Rydberg blockade on a 28-site patch of the triangular lattice, at detuning Δ = 0

28 atoms sit on a triangular grid of spacing 1 (dots are empty):
   .   1   .   2   .
 .   3   4   5   6   .
   7   8   9  10  11
12  13  14  15  16  17
  18  19  20  21  22
 .  23  24  25  26   .
   .  27   .  28   .
A radius of 1.3 blockades 63 pairs. No such pair may be doubly excited. In units of half the Rabi frequency, H = −Σ σˣᵢ − Δk on the allowed configurations, where k counts excited atoms and Δ = 0. Bound the lowest energy E₀.

Bounds, including those on Hψ/ψ, ⟨k⟩ and the cliques' levels, are rounded outwards (lower ones down, upper ones up). Widths come from the printed bounds.

Keeping the blockade only inside the cliques {1,4}, {2,5,6}, {3,7,8}, {9,10,15}, {11,17}, {12,13,18}, {14,19,20}, {16,21,22}, {23,24,27}, {25,26,28} enlarges the space, which can only lower the energy. Each clique is then a superatom whose drive grows as √size, with lowest level −√3 > −1.733 and −√2 > −1.415, so E₀ ≥ −8×1.733 − 2×1.415 = −16.694.

Off-diagonal elements are ≤ 0, so E₀ ≥ min Hψ/ψ for any ψ > 0 (Barta). The N(k) configurations with k excitations leave at most F(k) atoms free to be excited. Take ψ = 0.6ᵏ. Then Hψ/ψ (last column) is lowest for an excited set that leaves the most free:
k | N | such a set | its free atoms | F | −k/0.6 − 0.6F ≥
0 | 1 | {} | {1…28} | 28 | −16.8
1 | 28 | {1} | {2,5…28} | 25 | −16.67
2 | 315 | {1,2} | {7…28} | 22 | −16.54
3 | 1850 | {1,2,27} | {7…22,25,26,28} | 19 | −16.4
4 | 6176 | {1,2,27,28} | {7…22} | 16 | −16.27
5 | 11,982 | {1,2,7,18,27} | {9,10,11,14,15,16,17,20,21,22,25,26,28} | 13 | −16.14
6 | 13,274 | {1,2,7,18,27,28} | {9,10,11,14,15,16,17,20,21,22} | 10 | −16
7 | 7914 | {1,2,8,12,19,27,28} | {10,11,15,16,17,21,22} | 7 | −15.87
8 | 2262 | {1,2,7,9,18,20,27,28} | {11,16,17,22} | 4 | −15.74
9 | 266 | {1,2,7,10,14,17,18,21,28} | {24,27} | 2 | −16.2
10 | 10 | {1,2,7,9,11,18,20,22,27,28} | {} | 0 | −16.67
So this ψ gives E₀ ≥ −16.80. From above, ψ = 0.5ᵏ weights the rows by N×0.25ᵏ, mostly k = 0 (1.0%), k = 1 (7.3%), k = 2 (20.5%), k = 3 (30.1%), k = 4 (25.1%), k = 5 (12.2%) and k = 6 (3.4%). The unrounded weights give ⟨k⟩ ≥ 3.235, so E₀ ≤ −(2/0.5)⟨k⟩ ≤ −12.94.

Now let ψ be any function of k. Barta gives E₀ ≥ −16.17 if every ratio r(k) = ψ(k+1)/ψ(k) has F(k)r(k) ≤ 16.17 − k/r(k−1). Rounding each down:
  r(0) = 16.17/28 → 0.5775
  r(1) = (16.17 − 1/0.5775)/25 → 0.5775
  r(2) = (16.17 − 2/0.5775)/22 → 0.5775
  r(3) = (16.17 − 3/0.5775)/19 → 0.5776
  r(4) = (16.17 − 4/0.5776)/16 → 0.5777
  r(5) = (16.17 − 5/0.5777)/13 → 0.578
  r(6) = (16.17 − 6/0.578)/10 → 0.5789
  r(7) = (16.17 − 7/0.5789)/7 → 0.5825
  r(8) = (16.17 − 8/0.5825)/4 → 0.609
  r(9) = (16.17 − 9/0.609)/2 → 0.6958
and finally 16.17 − 10/0.6958 ≈ 1.8 ≥ 0. This is a tridiagonal eigenproblem with squared off-diagonals (k+1)F(k) = 28, 50, 66, 76, 80, 78, 70, 56, 36, 20. Rayleigh's upper bound replaces F(k) by its mean (k+1)N(k+1)/N(k), giving 28, 2²×315/28 ≈ 45.0, 3²×1850/315 ≈ 52.9, 4²×6176/1850 ≈ 53.4, 5²×11982/6176 ≈ 48.5, 6²×13274/11982 ≈ 39.9, 7²×7914/13274 ≈ 29.2, 8²×2262/7914 ≈ 18.3, 9²×266/2262 ≈ 9.53, 10²×10/266 ≈ 3.76.

Or each excited atom brings its own factor:
atoms | neighbours | factor | true occupation ≈
1, 2, 27, 28 | 1: {3,4} | 0.64 | 0.29
12, 17 | 12: {7,13,18} | 0.6 | 0.18
3, 6, 23, 26 | 3: {1,4,7,8} | 0.48 | 0.08
7, 11, 18, 22 | 7: {3,8,12,13} | 0.64 | 0.15
4, 5, 24, 25 | 4: {1,3,5,8,9} | 0.6 | 0.08
8, 10, 19, 21 | 8: {3,4,7,9,13,14} | 0.6 | 0.10
9, 20 | 9: {4,5,8,10,14,15} | 0.53 | 0.10
13, 16 | 13: {7,8,12,14,18,19} | 0.48 | 0.05
14, 15 | 14: {8,9,13,15,19,20} | 0.6 | 0.10
Of the 44,078 configurations, none is worse than the first of these three:
  {3,6,9,13,16,20,23,26} excited, none free: −6/0.48 − 2/0.53 ≥ −16.274
  {1,6,7,9,16,18,20,26,27} excited, none free: −4/0.64 − 3/0.48 − 2/0.53 ≥ −16.274
  {1,2,7,9,11,18,20,22,27,28} excited, none free: −8/0.64 − 2/0.53 ≥ −16.274
So E₀ ≥ −16.274, against −16.80 with one factor.

Barta's and Rayleigh's bounds, each optimized separately, with parameters counted after symmetry and widths relative to the 13.2867 that driving provably gains:
  ψ(k), from the two tridiagonal eigenvalues (10 parameters): [−16.1684, −12.9697], 24%
  a factor per excited atom (9 parameters, 0.1 s): [−16.2584, −13.2254], 23%
  × a function of k (18 parameters, 0.4 s): [−15.1117, −13.2337], 14%
  × a factor per free atom (26 parameters, 0.6 s): [−13.6491, −13.2826], 2.8%
  × pair factors at distance 2 in the blockade graph (50 parameters, 3 s): [−13.4833, −13.2844], 1.5%
  eigenvector (all 44,078 configurations, 0.1 s): [−13.2868, −13.2867]

Elsewhere ψ(k) gives [−6.03, −5.55] at Δ = −4, [−28.20, −22.92] at Δ = 2 and [−201.00, −200.18] at Δ = 20. For large Δ the ends approach −10Δ − 20/Δ and −10Δ − 3.76/Δ.